Thermal correlation of the spin-½ XYZ model on the sawtooth chain at T = 20

The infinite sawtooth chain has sites A and B in each cell (x). With a bare letter meaning cell 0, the bonds of type 1 are the translates of A–B and A–B(−1); those of type 2 are the translates of A–A(1). Each site has Pauli matrices X, Y, Z, and H is the sum of XᵢXⱼ + 2 YᵢYⱼ + 4 ZᵢZⱼ over bonds of type 1 and (1/4) XᵢXⱼ + (1/2) YᵢYⱼ + ZᵢZⱼ over bonds of type 2. Bound ⟨Z₁Z₂⟩, where spin 1 is on A and spin 2 is on B, in any equilibrium state at temperature T = 20 that has all of H's symmetries.

Bounds are rounded outwards (lower ones down, upper ones up), unless marked "about". Gaps come from the printed numbers.

In equilibrium no local operator a can lower the free energy, which gives the energy–entropy balance ⟨a†[H,a]⟩/T ≥ ⟨a†a⟩ ln(⟨a†a⟩/⟨aa†⟩). The right side is convex, and so at least its tangent (1 + t)⟨a†a⟩ − c⟨aa†⟩ whenever c ≥ eᵗ.

Number the nearby sites 3 = B(−1), 4 = A(1), 5 = A(−1). Then [H, X₁] = −4iZ₁Y₂ + 8iY₁Z₂ − 4iZ₁Y₃ + 8iY₁Z₃ − iZ₁Y₄ − iZ₁Y₅ + 2iY₁Z₄ + 2iY₁Z₅ and [H, Z₁] = −2iY₁X₂ + 4iX₁Y₂ − 2iY₁X₃ + 4iX₁Y₃ − (1/2)iY₁X₄ − (1/2)iY₁X₅ + iX₁Y₄ + iX₁Y₅, and so on. Symmetry, with complex conjugation, reduces the averages needed below to m₁ = ⟨Z₁Z₂⟩, m₂ = ⟨X₁X₂⟩, m₃ = ⟨Y₁Y₂⟩, m₄ = ⟨Y₁Y₄⟩, m₅ = ⟨Z₁Z₄⟩, m₆ = ⟨X₁X₄⟩, m₇ = ⟨Z₂Z₃⟩, m₈ = ⟨Z₂Z₅⟩, m₉ = ⟨Y₂Y₃⟩, m₁₀ = ⟨Y₂Y₅⟩, m₁₁ = ⟨X₂X₃⟩ and m₁₂ = ⟨X₂X₅⟩. Each inequality is scaled to whole numbers.

For a lower bound:
a = X₁X₂ − Y₁Y₂ has ⟨a†a⟩ = 2 + 2m₁, ⟨aa†⟩ = 2 + 2m₁ and ⟨a†[H,a]⟩ = −36m₁ − 4m₂ − 8m₃ − 2m₄ − 24m₅ − m₆ − 16m₇ − 4m₈, and with t = 0, c = 1 gives −36m₁ − 4m₂ − 8m₃ − 2m₄ − 24m₅ − m₆ − 16m₇ − 4m₈ ≥ 0.
a = −iY₂ − Z₁X₂ has ⟨a†a⟩ = 2 − 2m₁, ⟨aa†⟩ = 2 + 2m₁ and ⟨a†[H,a]⟩ = 16 − 32m₁ − 8m₂ − 12m₃ − 2m₄ + 16m₅ − m₆, and with t = 1/2, c = 5/3 gives 68 + 284m₁ − 24m₂ − 36m₃ − 6m₄ + 48m₅ − 3m₆ ≥ 0.
a = X₂ + X₁ + iY₁Z₂ + iZ₁Y₂ has ⟨a†a⟩ = 4 − 4m₁ + 4m₂ + 4m₃, ⟨aa†⟩ = 4 + 4m₁ + 4m₂ − 4m₃ and ⟨a†[H,a]⟩ = 16 − 44m₁ + 7m₂ − 2m₃ − 12m₄ + 8m₅ − 6m₆ + 16m₇ + 4m₈ − 8m₉ − 2m₁₀ − 4m₁₁ − m₁₂, and with t = 1/2, c = 5/3 gives 88 + 628m₁ + 61m₂ − 766m₃ − 36m₄ + 24m₅ − 18m₆ + 48m₇ + 12m₈ − 24m₉ − 6m₁₀ − 12m₁₁ − 3m₁₂ ≥ 0.
a = X₂ − X₁ − iY₁Z₂ + iZ₁Y₂ has ⟨a†a⟩ = 4 − 4m₁ − 4m₂ − 4m₃, ⟨aa†⟩ = 4 + 4m₁ − 4m₂ + 4m₃ and ⟨a†[H,a]⟩ = 48 − 76m₁ − 55m₂ − 62m₃ + 4m₄ + 8m₅ + 2m₆ + 16m₇ + 4m₈ + 8m₉ + 2m₁₀ + 4m₁₁ + m₁₂, and with t = 1, c = 11/4 gives 108 + 304m₁ − 115m₂ + 318m₃ + 4m₄ + 8m₅ + 2m₆ + 16m₇ + 4m₈ + 8m₉ + 2m₁₀ + 4m₁₁ + m₁₂ ≥ 0.
a = −iY₂ + X₁Z₂ + iY₁ − Z₁X₂ has ⟨a†a⟩ = 4 − 4m₁ − 4m₂ − 4m₃, ⟨aa†⟩ = 4 + 4m₁ + 4m₂ − 4m₃ and ⟨a†[H,a]⟩ = 40 − 68m₁ − 47m₂ − 54m₃ + 4m₄ + 8m₅ + 2m₆ + 16m₇ + 4m₈ + 8m₉ + 2m₁₀ + 4m₁₁ + m₁₂, and with t = 1, c = 11/4 gives 100 + 312m₁ + 333m₂ − 114m₃ + 4m₄ + 8m₅ + 2m₆ + 16m₇ + 4m₈ + 8m₉ + 2m₁₀ + 4m₁₁ + m₁₂ ≥ 0.
Added with weights 54, 18, 7, 24, 9, these make 5332 + 17668m₁ + 16m₂ + 164m₃ − 336m₄ − 168m₆ + 96m₉ + 24m₁₀ + 48m₁₁ + 12m₁₂ ≥ 0. As no m exceeds 1 in size, m₁ ≥ −1549/4417, about −0.351.

For an upper bound:
a = X₁X₂ + Y₁Y₂ has ⟨a†a⟩ = 2 − 2m₁, ⟨aa†⟩ = 2 − 2m₁ and ⟨a†[H,a]⟩ = −28m₁ − 4m₂ − 8m₃ − 2m₄ + 8m₅ − m₆ + 16m₇ + 4m₈, and with t = 0, c = 1 gives −28m₁ − 4m₂ − 8m₃ − 2m₄ + 8m₅ − m₆ + 16m₇ + 4m₈ ≥ 0.
a = Z₂ − iX₁Y₂ + iY₁X₂ has ⟨a†a⟩ = 3 − 2m₁ − 2m₂ − 2m₃, ⟨aa†⟩ = 3 − 2m₁ + 2m₂ + 2m₃ and ⟨a†[H,a]⟩ = 12 − 40m₁ − 20m₂ − 28m₃ + 6m₄ + 8m₅ + 3m₆ + 16m₇ + 4m₈, and with t = 1/8, c = 17/15 gives 75 − 242m₁ + 422m₂ + 374m₃ + 36m₄ + 48m₅ + 18m₆ + 96m₇ + 24m₈ ≥ 0.
a = X₁Z₂ − iY₁ has ⟨a†a⟩ = 2 + 2m₁, ⟨aa†⟩ = 2 − 2m₁ and ⟨a†[H,a]⟩ = −16 − 36m₁ − 8m₂ − 4m₃ − 2m₄ − 8m₅ − m₆ − 16m₇ − 4m₈, and with t = −1/8, c = 23/26 gives −203 − 1383m₁ − 104m₂ − 52m₃ − 26m₄ − 104m₅ − 13m₆ − 208m₇ − 52m₈ ≥ 0.
Added with weights 32, 1, 3, these make −534 − 5287m₁ − 18m₂ − 38m₃ − 106m₄ − 8m₅ − 53m₆ − 16m₇ − 4m₈ ≥ 0. As no m exceeds 1 in size, m₁ ≤ −291/5287, about −0.055.

Imposing this for every a on k connected sites, at 12 equally spaced t up to ±0.6875, with stationarity and positive density matrices on k + 1 sites, is a semidefinite program. Gaps are relative to the size of a 14-site cluster's uncertified −0.19.
k | shapes of k sites | unknown averages | m₁ ≥ | m₁ ≤ | gap | time
1 | 2 | 6 | −1.000 | 0.145 | 603% | 0.2 s
2 | 2 | 15 | −0.285 | −0.117 | 88% | 0.3 s
3 | 4 | 117 | −0.217 | −0.162 | 29% | 6 s

At k = 3, the range is [−0.948, 0.994] without the balance inequalities, [−0.429, −0.161] with only the negative t, [−0.217, −0.132] with only the positive t, and [−0.225, −0.160] with four t up to ±0.5625. Leaving out stationarity changes neither end by as much as 0.001. At other temperatures, with the t spaced to suit, it is [−0.052, −0.047] at T = 80, [−0.104, −0.091] at T = 40, [−0.444, −0.242] at T = 10 and [−0.769, −0.286] at T = 5.